Uncertainty principles compared for a linear-plus-quadratic potential in three dimensions

(a) A particle in three dimensions has H = −∇² + V with V = r²/4 + 2r (ħ²/2m = 1). E₀ is its lowest energy. Find which inequalities for the kinetic energy T bound E₀, and how well.
(b) E₀ is its lowest energy with angular momentum ℓ = 1. The rest is as in (a).
(c) E₀ is its lowest energy with angular momentum ℓ = 2. The rest is as in (a).

Bounds are rounded outwards (lower ones down, upper ones up). Gaps and percentages come from the rounded numbers as printed.

(a) The ground state has no node, so work among radial states. Here ∇²ψ = ψ″ + 2ψ′/r, with weight r².

The radial field r^q has divergence (q + 2)r^(q − 1), so Cauchy–Schwarz gives 4T⟨r^(2q)⟩ ≥ (q + 2)²⟨r^(q − 1)⟩². The power means ⟨r^k⟩^(1/k) grow with k.

Hardy, q = −1. T ≥ (1/4)⟨1/r²⟩, so H ≥ U = r²/4 + 2r + 1/(4r²), and
  r²(U − 99/50) = r⁴/4 + 2r³ − 99r²/50 + 1/4 = (r − 3/5)²(r²/4 + 23r/10 + 69/100) + 1/625 ≥ 0
gives E₀ ≥ 99/50 = 1.98.

Coulomb, q = 0. With s = 1/⟨1/r⟩, T ≥ 1/s², while ⟨r²⟩ ≥ s² and ⟨r⟩ ≥ s. So ⟨H⟩ ≥ F = s²/4 + 2s + 1/s², and
  s²(F − 51/16) = s⁴/4 + 2s³ − 51s²/16 + 1 = s(s − 1)²(s/4 + 5/2) + (25/16)(s − 4/5)² ≥ 0
gives E₀ ≥ 51/16 > 3.187.

Intermediate, q = 1/2. With s = ⟨r⟩, ⟨1/√r⟩² ≥ 1/s and T ≥ 25/(16s²), while ⟨r²⟩ ≥ s² and ⟨r⟩ = s. So ⟨H⟩ ≥ F = s²/4 + 2s + 25/(16s²), and
  s²(F − 15/4) = s⁴/4 + 2s³ − 15s²/4 + 25/16 = s(s − 1)²(s/4 + 5/2) + (s − 5/4)² ≥ 0
gives E₀ ≥ 15/4 = 3.75.

Heisenberg, q = 1. With s = √⟨r²⟩, T ≥ 9/(4s²). But ⟨r⟩ ≤ s points the wrong way for 2r, so the minimum of s²/4 + 2s + 9/(4s²), about 4.322, is not shown to be a bound. Numerically it lies above E₀.

Upper bound. The mean energy of any trial state is at least E₀. The state ψ = e^(−a²r²/2) has ⟨rⁿ⁺²⟩/⟨rⁿ⟩ = (n + 3)/(2a²) and ⟨r⟩ = 2/(√π·a), and kinetic energy 3a²/2. So ⟨H⟩ = 3a²/2 + 3/(8a²) + 4/(√π·a), which has a minimum near a = 1.00, and a = 1 gives E₀ ≤ 3/2 + 3/8 + 4/√π = 15/8 + 4/√π < 4.132.

So 3.750 ≤ E₀ ≤ 4.132, a gap of 9.3% of the zero-point energy. Numerically (uncertified) E₀ ≈ 4.1248. On the same scale the lower bounds 1.980, 3.187 and 3.750 miss it by 52%, 23% and 9.1%, and the upper by 0.17%.

(b) Writing ψ = rYf(r), with Y a spherical harmonic, makes f a radial function in 5 dimensions, with ∇²f = f″ + 4f′/r and weight r⁴.

The radial field r^q has divergence (q + 4)r^(q − 1), so Cauchy–Schwarz gives 4T⟨r^(2q)⟩ ≥ (q + 4)²⟨r^(q − 1)⟩².

Hardy, q = −1. T ≥ (9/4)⟨1/r²⟩, so H ≥ U = r²/4 + 2r + 9/(4r²), and
  r²(U − 108/25) = r⁴/4 + 2r³ − 108r²/25 + 9/4 = (r − 6/5)²(r²/4 + 13r/5 + 39/25) + 9/2500 ≥ 0
gives E₀ ≥ 108/25 = 4.32.

Coulomb, q = 0. With s = 1/⟨1/r⟩, T ≥ 4/s², while ⟨r²⟩ ≥ s² and ⟨r⟩ ≥ s. So ⟨H⟩ ≥ F = s²/4 + 2s + 4/s², and
  s²(F − 21/4) = s⁴/4 + 2s³ − 21s²/4 + 4 = s(s − 3/2)²(s/4 + 11/4) + (39/16)(s − 33/26)² + 61/832 ≥ 0
gives E₀ ≥ 21/4 = 5.25.

Intermediate, q = 1/2. With s = ⟨r⟩, ⟨1/√r⟩² ≥ 1/s and T ≥ 81/(16s²), while ⟨r²⟩ ≥ s² and ⟨r⟩ = s. So ⟨H⟩ ≥ F = s²/4 + 2s + 81/(16s²), and
  s²(F − 23/4) = s⁴/4 + 2s³ − 23s²/4 + 81/16 = (s − 3/2)²(s²/4 + 11s/4 + 27/16) + (1/4)(s − 9/4)² ≥ 0
gives E₀ ≥ 23/4 = 5.75.

Heisenberg, q = 1. With s = √⟨r²⟩, T ≥ 25/(4s²). But ⟨r⟩ ≤ s points the wrong way for 2r, so the minimum of s²/4 + 2s + 25/(4s²), about 6.276, is not shown to be a bound. Numerically it lies above E₀.

Upper bound. The state f = e^(−a²r²/2) has ⟨rⁿ⁺²⟩/⟨rⁿ⟩ = (n + 5)/(2a²) and ⟨r⟩ = 8/(3√π·a), and kinetic energy 5a²/2. So ⟨H⟩ = 5a²/2 + 5/(8a²) + 16/(3√π·a), which has a minimum near a = 0.953, and a = 15/16 gives E₀ ≤ 1125/512 + 32/45 + 256/(45√π) < 6.118.

So 5.750 ≤ E₀ ≤ 6.118, a gap of 6.0% of the height above the bottom of the well. Numerically (uncertified) E₀ ≈ 6.1100. On the same scale the lower bounds 4.320, 5.250 and 5.750 miss it by 29%, 14% and 5.9%, and the upper by 0.13%.

(c) Writing ψ = r²Yf(r), with Y a spherical harmonic, makes f a radial function in 7 dimensions, with ∇²f = f″ + 6f′/r and weight r⁶.

The radial field r^q has divergence (q + 6)r^(q − 1), so Cauchy–Schwarz gives 4T⟨r^(2q)⟩ ≥ (q + 6)²⟨r^(q − 1)⟩².

Hardy, q = −1. T ≥ (25/4)⟨1/r²⟩, so H ≥ U = r²/4 + 2r + 25/(4r²), and
  r²(U − 25/4) = r⁴/4 + 2r³ − 25r²/4 + 25/4 = (r − 5/3)²(r²/4 + 17r/6 + 65/36) + (25/36)(r − 4/3)² ≥ 0
gives E₀ ≥ 25/4 = 6.25.

Coulomb, q = 0. With s = 1/⟨1/r⟩, T ≥ 9/s², while ⟨r²⟩ ≥ s² and ⟨r⟩ ≥ s. So ⟨H⟩ ≥ F = s²/4 + 2s + 9/s², and
  s²(F − 517/72) = s⁴/4 + 2s³ − 517s²/72 + 9 = (s − 11/6)²(s²/4 + 35s/12 + 385/144) + 71/5184 ≥ 0
gives E₀ ≥ 517/72 > 7.1805.

Intermediate, q = 1/2. With s = ⟨r⟩, ⟨1/√r⟩² ≥ 1/s and T ≥ 169/(16s²), while ⟨r²⟩ ≥ s² and ⟨r⟩ = s. So ⟨H⟩ ≥ F = s²/4 + 2s + 169/(16s²), and
  s²(F − 91/12) = s⁴/4 + 2s³ − 91s²/12 + 169/16 = s(s − 2)²(s/4 + 3) + (41/12)(s − 72/41)² + 17/656 ≥ 0
gives E₀ ≥ 91/12 > 7.5833.

Heisenberg, q = 1. With s = √⟨r²⟩, T ≥ 49/(4s²). But ⟨r⟩ ≤ s points the wrong way for 2r, so the minimum of s²/4 + 2s + 49/(4s²), about 8.062, is not shown to be a bound. Numerically it lies above E₀.

Upper bound. The state f = e^(−a²r²/2) has ⟨rⁿ⁺²⟩/⟨rⁿ⟩ = (n + 7)/(2a²) and ⟨r⟩ = 16/(5√π·a), and kinetic energy 7a²/2. So ⟨H⟩ = 7a²/2 + 7/(8a²) + 32/(5√π·a), which has a minimum near a = 0.923, and a = 11/12 gives E₀ ≤ 847/288 + 126/121 + 384/(55√π) < 7.9214.

So 7.5833 ≤ E₀ ≤ 7.9214, a gap of 4.3% of the height above the bottom of the well. Numerically (uncertified) E₀ ≈ 7.91551. On the same scale the lower bounds 6.2500, 7.1805 and 7.5833 miss it by 21%, 9.3% and 4.2%, and the upper by 0.074%.